Bazley against Temple for masses 1/2, 1 and ∞ and charges −2, −1 and 4

In the 3D continuum (ħ = 1), three particles with masses 1/2, 1 and ∞ and charges −2, −1 and 4 have
H = p₁² + p₂²/2 + 2/r₁₂ − 8/r₁₃ − 4/r₂₃.
E is the bottom of the spectrum, with particle 3 fixed.

Final and intermediate bounds are rounded outwards (lower ones down, upper ones up). Gaps come from the printed bounds.

1. Bazley's projection. Without 2/r₁₂ the ground state is exp(−4r₁₃ − 4r₂₃), at −16 − 8 = −24, and the next level is 6 higher. That alone gives E ≥ −24. The bare ground state has ⟨r₁₂⟩ = 35/(16·4) = 35/64, so by Cauchy–Schwarz 2/r₁₂ is at least 2/(35/64) times its projector. That lifts this one state and leaves the next level where it is.
E ≥ −24 + min(2/(35/64), 6) = −712/35 ≥ −20.343. It also shows that H's second level is at least −18.

2. Unscreened exponents. For ψ = exp(−4r₁₃ − 4r₂₃),
Hψ/ψ = −24 + 2/r₁₂.
1/r₁₃ has mean and standard deviation 4, and 1/r₂₃ has 4, independently.
⟨1/r₁₂⟩ = 5·4/8 = 2.5
⟨1/r₁₂²⟩ = 2·4²/3 ≈ 10.6667, so Var(1/r₁₂) ≈ 4.4167
⟨1/(r₁₂r₁₃)⟩ = ⟨1/(r₁₂r₂₃)⟩ = 3·4²/4 = 12, so each covariance is about 2
H's mean is −24 + 2·2.5, or −19, so E ≤ −19. Its variance, about 4·4.4167, is at most 17.67.
Temple's inequality, mean − variance/(second level − mean), gives E ≥ −19 − 17.67/(19 − 18) = −36.67.

3. Screened exponents. For ψ = exp(−3.7r₁₃ − 3.3r₂₃),
Hψ/ψ = −19.135 − 0.6/r₁₃ − 0.7/r₂₃ + 2/r₁₂.
1/r₁₃ has mean and standard deviation 3.7, and 1/r₂₃ has 3.3, independently.
⟨1/r₁₂⟩ = 3.7·3.3·(3.7² + 3·3.7·3.3 + 3.3²)/7³ ≈ 2.17893
⟨1/r₁₂²⟩ = 2·12.21²·24.58/2.8² − 8·12.21⁴·ln(3.7/3.3)/2.8³ ≈ 8.10812, so Var(1/r₁₂) ≈ 3.3604
⟨1/(r₁₂r₁₃)⟩ = 3.7²·3.3·10.3/7² ≈ 9.49639, so their covariance is about 1.4343
⟨1/(r₁₂r₂₃)⟩ = 3.3²·3.7·10.7/7² ≈ 8.79868, so their covariance is about 1.6082
H's mean is −19.135 − 0.6·3.7 − 0.7·3.3 + 2·2.17893, between −19.308 and −19.307, so E ≤ −19.307. Its variance, about (0.6·3.7)² + (0.7·3.3)² + 4·3.3604 − 2.4·1.4343 − 2.8·1.6082, is at most 15.77.
Temple's inequality gives E ≥ −19.308 − 15.77/(19.307 − 18) ≥ −31.374.

4. Retuned exponents, aimed at Temple's bound. For ψ = exp(−3.85r₁₃ − 3.4r₂₃),
Hψ/ψ = −20.6025 − 0.3/r₁₃ − 0.6/r₂₃ + 2/r₁₂.
1/r₁₃ has mean and standard deviation 3.85, and 1/r₂₃ has 3.4, independently.
⟨1/r₁₂⟩ = 3.85·3.4·(3.85² + 3·3.85·3.4 + 3.4²)/7.25³ ≈ 2.255158
⟨1/r₁₂²⟩ = 2·13.09²·26.3825/3.2625² − 8·13.09⁴·ln(3.85/3.4)/3.2625³ ≈ 8.686345, so Var(1/r₁₂) ≈ 3.6006
⟨1/(r₁₂r₁₃)⟩ = 3.85²·3.4·10.65/7.25² ≈ 10.21113, so their covariance is about 1.5288
⟨1/(r₁₂r₂₃)⟩ = 3.4²·3.85·11.1/7.25² ≈ 9.398651, so their covariance is about 1.7311
H's mean is −20.6025 − 0.3·3.85 − 0.6·3.4 + 2·2.255158, between −19.288 and −19.287, so E ≤ −19.287. Its variance, about (0.3·3.85)² + (0.6·3.4)² + 4·3.6006 − 1.2·1.5288 − 2.4·1.7311, is at most 13.91.
Temple's inequality gives E ≥ −19.288 − 13.91/(19.287 − 18) ≥ −30.097.

Result: −20.343 ≤ E ≤ −19.307. Relative to the trial state's total binding, 19.307, the gaps are 24.3% (no repulsion), 5.4% (Bazley), 89.9% (Temple, unscreened exponents), 62.5% (Temple, screened exponents) and 55.9% (Temple, retuned exponents). A large basis gives −19.466 (uncertified), 0.877 above the lower bound and 0.159 below the upper. By Eckart's inequality, the ground state's weight in exp(−3.7r₁₃ − 3.3r₂₃) is at least (19.307 − 18)/(20.343 − 18) ≥ 0.55.

Second case. Three particles with masses 1/2, 1 and ∞ and charges −3/2, −1 and 4 have
H = p₁² + p₂²/2 + 3/(2r₁₂) − 6/r₁₃ − 4/r₂₃.

1. Bazley's projection. Without 3/(2r₁₂) the ground state is exp(−3r₁₃ − 4r₂₃), at −9 − 8 = −17, and the next level is 6 higher. That alone gives E ≥ −17. The bare ground state has ⟨r₁₂⟩ = 3/6 + 3/8 − (3·3² + 7·3·4 + 3·4²)/(2·7³) ≤ 0.6433, so by Cauchy–Schwarz 3/(2r₁₂) is at least (3/2)/0.6433 times its projector.
E ≥ −17 + min((3/2)/0.6433, 6) ≥ −14.669. It also shows that H's second level is at least −11.

2. Unscreened exponents. For ψ = exp(−3r₁₃ − 4r₂₃),
Hψ/ψ = −17 + 3/(2r₁₂).
1/r₁₃ has mean and standard deviation 3, and 1/r₂₃ has 4, independently. Particle 2's cloud has the potential 1/r − (4 + 1/r)e^(−8r), and ⟨1/r₁₂²⟩ = ∫k dk/((1 + k²/36)(1 + k²/64))².
⟨1/r₁₂⟩ = 3·4·(3² + 3·3·4 + 4²)/7³ ≈ 2.1341108
⟨1/r₁₂²⟩ = 2·12²·25/7² − 8·12⁴·ln(4/3)/7³ ≈ 7.8046541, so Var(1/r₁₂) ≈ 3.25023
⟨1/(r₁₂r₁₃)⟩ = 3²·4·11/7² ≈ 8.0816327, so their covariance is about 1.67930
⟨1/(r₁₂r₂₃)⟩ = 4²·3·10/7² ≈ 9.7959184, so their covariance is about 1.25948
H's mean is −17 + (3/2)·2.1341108, between −13.799 and −13.798, so E ≤ −13.798. Its variance, about (9/4)·3.25023, is at most 7.314.
Temple's inequality, mean − variance/(second level − mean), gives E ≥ −13.799 − 7.314/(13.798 − 11) ≥ −16.414.

3. Screened exponents. For ψ = exp(−2.7r₁₃ − 3.7r₂₃),
Hψ/ψ = −14.135 − 0.6/r₁₃ − 0.3/r₂₃ + 3/(2r₁₂).
1/r₁₃ has mean and standard deviation 2.7, and 1/r₂₃ has 3.7, independently.
⟨1/r₁₂⟩ = 2.7·3.7·(2.7² + 3·2.7·3.7 + 3.7²)/6.4³ ≈ 1.941645
⟨1/r₁₂²⟩ = 2·9.99²·20.98/6.4² − 8·9.99⁴·ln(3.7/2.7)/6.4³ ≈ 6.465565, so Var(1/r₁₂) ≈ 2.69558
⟨1/(r₁₂r₁₃)⟩ = 2.7²·3.7·10.1/6.4² ≈ 6.651057, so their covariance is about 1.40862
⟨1/(r₁₂r₂₃)⟩ = 3.7²·2.7·9.1/6.4² ≈ 8.211995, so their covariance is about 1.02791
H's mean is −14.135 − 0.6·2.7 − 0.3·3.7 + (3/2)·1.941645, between −13.953 and −13.952, so E ≤ −13.952. Its variance, about (0.6·2.7)² + (0.3·3.7)² + (9/4)·2.69558 − 1.8·1.40862 − 0.9·1.02791, is at most 6.461.
Temple's inequality gives E ≥ −13.953 − 6.461/(13.952 − 11) ≥ −16.142.

4. Retuned exponents, aimed at Temple's bound. For ψ = exp(−2.8r₁₃ − 3.86r₂₃),
Hψ/ψ = −15.2898 − 0.4/r₁₃ − 0.14/r₂₃ + 3/(2r₁₂).
1/r₁₃ has mean and standard deviation 2.8, and 1/r₂₃ has 3.86, independently.
⟨1/r₁₂⟩ = 2.8·3.86·(2.8² + 3·2.8·3.86 + 3.86²)/6.66³ ≈ 2.01825
⟨1/r₁₂²⟩ = 2·10.808²·22.7396/7.0596² − 8·10.808⁴·ln(3.86/2.8)/7.0596³ ≈ 6.98710, so Var(1/r₁₂) ≈ 2.9138
⟨1/(r₁₂r₁₃)⟩ = 2.8²·3.86·10.52/6.66² ≈ 7.17746, so their covariance is about 1.5264
⟨1/(r₁₂r₂₃)⟩ = 3.86²·2.8·9.46/6.66² ≈ 8.89765, so their covariance is about 1.1072
H's mean is −15.2898 − 0.4·2.8 − 0.14·3.86 + (3/2)·2.01825, between −13.923 and −13.922, so E ≤ −13.922. Its variance, about (0.4·2.8)² + (0.14·3.86)² + (9/4)·2.9138 − 1.2·1.5264 − 0.42·1.1072, is at most 5.806.
Temple's inequality gives E ≥ −13.923 − 5.806/(13.922 − 11) ≥ −15.910.

Result: −14.669 ≤ E ≤ −13.952. Relative to the trial state's total binding, 13.952, the gaps are 21.8% (no repulsion), 5.1% (Bazley), 17.6% (Temple, unscreened exponents), 15.7% (Temple, screened exponents) and 14.0% (Temple, retuned exponents). A large basis gives −14.037 (uncertified). By Eckart's inequality, the ground state's weight in exp(−2.7r₁₃ − 3.7r₂₃) is at least (13.952 − 11)/(14.669 − 11) ≥ 0.80.